Error bounds on the dipole moment μ_z of lumazine

Lumazine, C₆H₄N₄O₂, has the SMILES O=c1[nH]c(=O)c2nccnc2[nH]1, whose order numbers its heavy atoms. It is held planar, with these (y, z) in Å: O1 (1.13, −3.37), C2 (0.58, −2.29), N3 (−0.80, −2.13), C4 (−1.56, −0.94), O5 (−2.77, −0.97), C6 (−0.71, 0.28), N7 (−1.30, 1.48), C8 (−0.50, 2.54), C9 (0.90, 2.41), N10 (1.51, 1.23), C11 (0.69, 0.16), N12 (1.28, −1.09). Hydrogens lie on the outer bisectors, with N–H = 1.01 Å and C–H = 1.09 Å. Ĥ is the Coulomb Hamiltonian of 8 of its 14 valence π electrons (76 electrons in all are frozen) in 8 orbitals: π₄² π₅² π₆² π₇² of Hartree–Fock (RHF) in 6-31G, and the lowest 4 of the 5 virtual π combinations closest to the STO-3G space. Its rounded integrals define a finite-basis problem, not the continuum one. Energies are in mEh, with totals counted from E(RHF) = −596.821 Eh. The Fock levels are π₄ −508 (22% on N12), π₅ −465 (33% on N10), π₆ −440 (42% on N3), π₇ −369 (23% on C8), π₈ 98, π₉ 141 (36% on C11), π₁₀ 212 (29% on C2) and π₁₁ 281 (21% on C2). Percentages are uncertified weights of orbitals on atoms and, below, of vectors in excitations i → a of the RHF determinant (only the largest are listed).

ψ is the lowest of 1764 ¹A′ states (in Cs), and A is the dipole moment μ_z, Σqz over all charges q, about the centre of nuclear charge (in D). Operators are projected on these states. Enclose ⟨A⟩ in ψ from the means E, a and standard deviations σ, Δ of Ĥ, A in trial states φ: configuration interaction with at most a given number of unpaired electrons, the seniority. A sharp floor under the second level may be used. Bounds are rounded outwards. Widths are taken from the printed bounds; other table entries, intermediate steps and diagnostics use unrounded values.

As an exception, ratios quoted in the text come from the printed numbers. Bounds on sin θ are rounded up, and the worst-case cos θ down.

The one-electron matrix of A has the rounded eigenvalues −11.6, −11.2, −5.3, −4.6, 2.2, 4.5, 7.7, 12.7, and the frozen electrons add 4.6. Filling the unrounded ones from either end with 4 pairs gives A₋ = −61 ≤ A ≤ A₊ = 59. Shell by shell, RHF gives 4.568 (frozen electrons) + 2×0.307 (π₄) − 2×5.506 (π₅) + 2×8.430 (π₆) − 2×3.484 (π₇) ≈ 4.06. The determinant's Δ² = 2×3.34² (π₇ → π₉) + 2×2.83² (π₅ → π₈) + 2×2.57² (π₇ → π₈) + 2×2.05² (π₅ → π₉) + 2×1.71² (π₆ → π₁₀) + 2×1.22² (π₄ → π₁₁) + … ≈ 8.64², and its σ² = 214² is 11% π₅ π₇ → π₈ π₉, 7.9% π₅² → π₈² and 5.7% π₇² → π₉². The second ¹A′ level (78% π₇ → π₈), rounded down, is β = 216. A verified Cholesky factorization of Ĥ − β plus a rank-one term proves that only ψ lies below it (this step needs the whole matrix, and is not timed below).

Write ψ = φ cos θ + χ sin θ, with χ ⊥ φ. Any admixture of levels above β adds to the spread of φ's energy, so (Temple, Eckart) tan θ ≤ σ/(β − E), which for seniority 0 is 179.2/(216 + 18.8): at worst, sin θ = 0.6067 and cos θ = 0.7949. If B ⪰ 0 has mean b in φ, Cauchy–Schwarz gives ⟨B⟩ ≥ ⟨ψ|B|φ⟩²/b ≥ (b cos θ − Δ sin θ)²/b for a positive bracket (Weinhold). Here a = 4.0 and Δ = 8.418. For B = A + 61 the bracket is 65.0×0.7949 − 8.418×0.6067 = 46.6, so ⟨A⟩ ≥ −61 + 46.6²/65.0 ≈ −28. For B = 59 − A the bracket is 55.0×0.7949 − 8.418×0.6067 = 38.6, so ⟨A⟩ ≤ 59 − 38.6²/55.0 ≈ 32.

The same steps for each trial state, with the milliseconds taken to find it, give:
φ | dimension | ms | E | σ | a | Δ | sin θ ≤ | lower | upper
RHF | 1 | <0.1 | 0.0 | 214 | 4.1 | 8.64 | 0.704 | −37 | 40
seniority 0 | 70 | 0.7 | −18.8 | 179 | 4.0 | 8.42 | 0.607 | −28 | 32
seniority 2 | 630 | 30 | −33.1 | 142 | 3.9 | 8.27 | 0.495 | −19 | 25
seniority 4 | 1470 | 330 | −56.2 | 25.7 | 3.8 | 7.60 | 0.0941 | 1.8 | 5.8
seniority 6 | 1750 | 550 | −56.6 | 11.6 | 3.8 | 7.59 | 0.0427 | 3.0 | 4.6

Every interval contains the RHF value, 4.06, so the direction of the correlation shift is not decided. ⟨A⟩ is positive, as seniority 4 is the first to prove. The width at seniority 6 is 7.0 times 0.229, the distance from RHF's 4.063 to the uncertified true 3.834.

Diagonalization (uncertified) gives E₀ = −56.65 and ⟨A⟩ = 3.83, and locates the slack. For some of the trial states, the table compares the bound on sin θ that an exact E₀ would allow with the true value, and then shows what the error χ is made of and how much it changes ⟨A⟩:
φ | E − E₀ | Eckart's √((E − E₀)/(β − E₀)) | true sin θ | χ | unsigned cosine of χ and (A − a)φ | linear term, sin 2θ ⟨χ, Aφ⟩ | ⟨A⟩ − a
seniority 0 | 38 | 0.38 | 0.22 | 94% doubles | 0.026 | −0.094 | −0.19
seniority 2 | 24 | 0.30 | 0.17 | 94% doubles | 0.0025 | −0.0070 | −0.043
seniority 4 | 0.40 | 0.039 | 0.016 | 60% quadruples | 0.046 | −0.012 | −0.012
seniority 6 | 0.078 | 0.017 | 0.0068 | 98% quadruples | 0.0058 | −0.00060 | −0.00076

At seniority 2, the bound on sin θ is 2.9 times the truth: it allows for an error only 273 above E₀, while the root-mean-square excitation is 831. For seniority 2, (A − a)φ is 93% singles and χ mainly doubles, and taking the two as parallel overstates the linear term 400-fold.

With seniority 6's sin θ ≤ 0.0427, other observables are bounded too:
observable | range | RHF | a | Δ | lower | upper
electric field gradient at N3, Σq(3x² − r²)/r⁵ over all other charges q, about that nucleus (in a.u.) | [−2.01, 1.22] | −0.97 | −0.96 | 0.992 | −1.05 | −0.86
kinetic energy, ½Σp² over the 8 active electrons (in Eh) | [12.42, 20.33] | 12.98 | 13.11 | 0.750 | 13.04 | 13.19